Proving the ground-state spin of a dimer of corner-sharing t₂g ions with three electrons as Hund's coupling varies

The cluster has six orbitals and three electrons, with model parameters in eV:
- ion A: orbitals xz, yz and xy at ε = 0, with xz raised by 0.3; U = 4, J = 0.8
- ion B: orbitals xz, yz and xy at ε = −2, with xz raised by 0.3; U = 4, J = 0.8
Each atom has Σ εᵢnᵢ + U Σ nᵢ↑nᵢ↓, plus Kanamori's (U − 5J/2)nᵢnⱼ − 2J Sᵢ·Sⱼ + J(c†ᵢ↑c†ᵢ↓cⱼ↓cⱼ↑ + h.c.) for each pair of its orbitals. The hopping −t Σσ (c†ᵢσ cⱼσ + h.c.) has t = 0.4 for A(xz)–B(xz) and A(yz)–B(yz).

Let H(λ) be this Hamiltonian with J multiplied by λ. E(S) is the finite model's lowest energy with three electrons and total spin S. Which spin is lowest at each point of 0.8 ≤ λ ≤ 1.2?

Lower bounds are rounded down, intervals where the spin is proved are rounded inwards, and those that contain a crossing outwards. Percentages come from the printed intervals.

Values on a grid prove nothing in between, but each E is a minimum of functions linear in λ, and so is concave. It therefore lies above the chord through any two lower bounds, between their points, and below the straight line ⟨H(λ)⟩ of any one trial state, whose slope is that state's energy of the J terms per unit λ. The lower bounds below come from verified Cholesky factorizations (the numbers of multiplets are 70 for S = 1/2 and 20 for S = 3/2; 0.05 s in all), and the lines from the lowest state at each point, rounded upwards.

λ | E(1/2) ≥ | line above E(1/2) | E(3/2) ≥ | line above E(3/2)
0.8 | −2.0359 | −0.13 − 2.3823λ | −1.9971 | −0.077 − 2.3999λ
1 | −2.5137 | −0.1186 − 2.3949λ | −2.4771 | −0.077 − 2.3999λ
1.098 | −2.7487 | −0.1125 − 2.4008λ | −2.7480 | 0.8813 − 3.3052λ
1.1 | −2.7535 | −0.1123 − 2.4009λ | −2.7546 | 0.8924 − 3.3154λ
1.2 | −2.9939 | −0.1052 − 2.407λ | −3.1177 | 1.693 − 4.0088λ

The lines above E(1/2) from λ = 0.8 and 1 meet at λ ≈ 0.90476, at a height of −2.2854. The rival chord, under E(3/2), is at −2.2485 there and clears both ends too, so S = 1/2 on that whole interval. The points were chosen one at a time, each near the middle of a long stretch that was still open. Using every interval's chords and the lines from its two ends, they decide this much:

point added | proved | share of the range left open
0.8 and 1.2 | S = 1/2 on (0.8, 0.892); S = 3/2 on (1.124, 1.2) | 58%
1 | S = 1/2 on (0.8, 1.045); S = 3/2 on (1.124, 1.2) | 20%
1.1 | S = 1/2 on (0.8, 1.0964); S = 3/2 on (1.0989, 1.2) | 0.63%
1.098 | S = 1/2 on (0.8, 1.09864); S = 3/2 on (1.09887, 1.2) | 0.058%

The doublet and the quartet cross somewhere in 1.09864 ≤ λ ≤ 1.09887. At λ = 1.098 their lines' slopes are −2.4008 and −3.3052, so raising λ favours the quartet.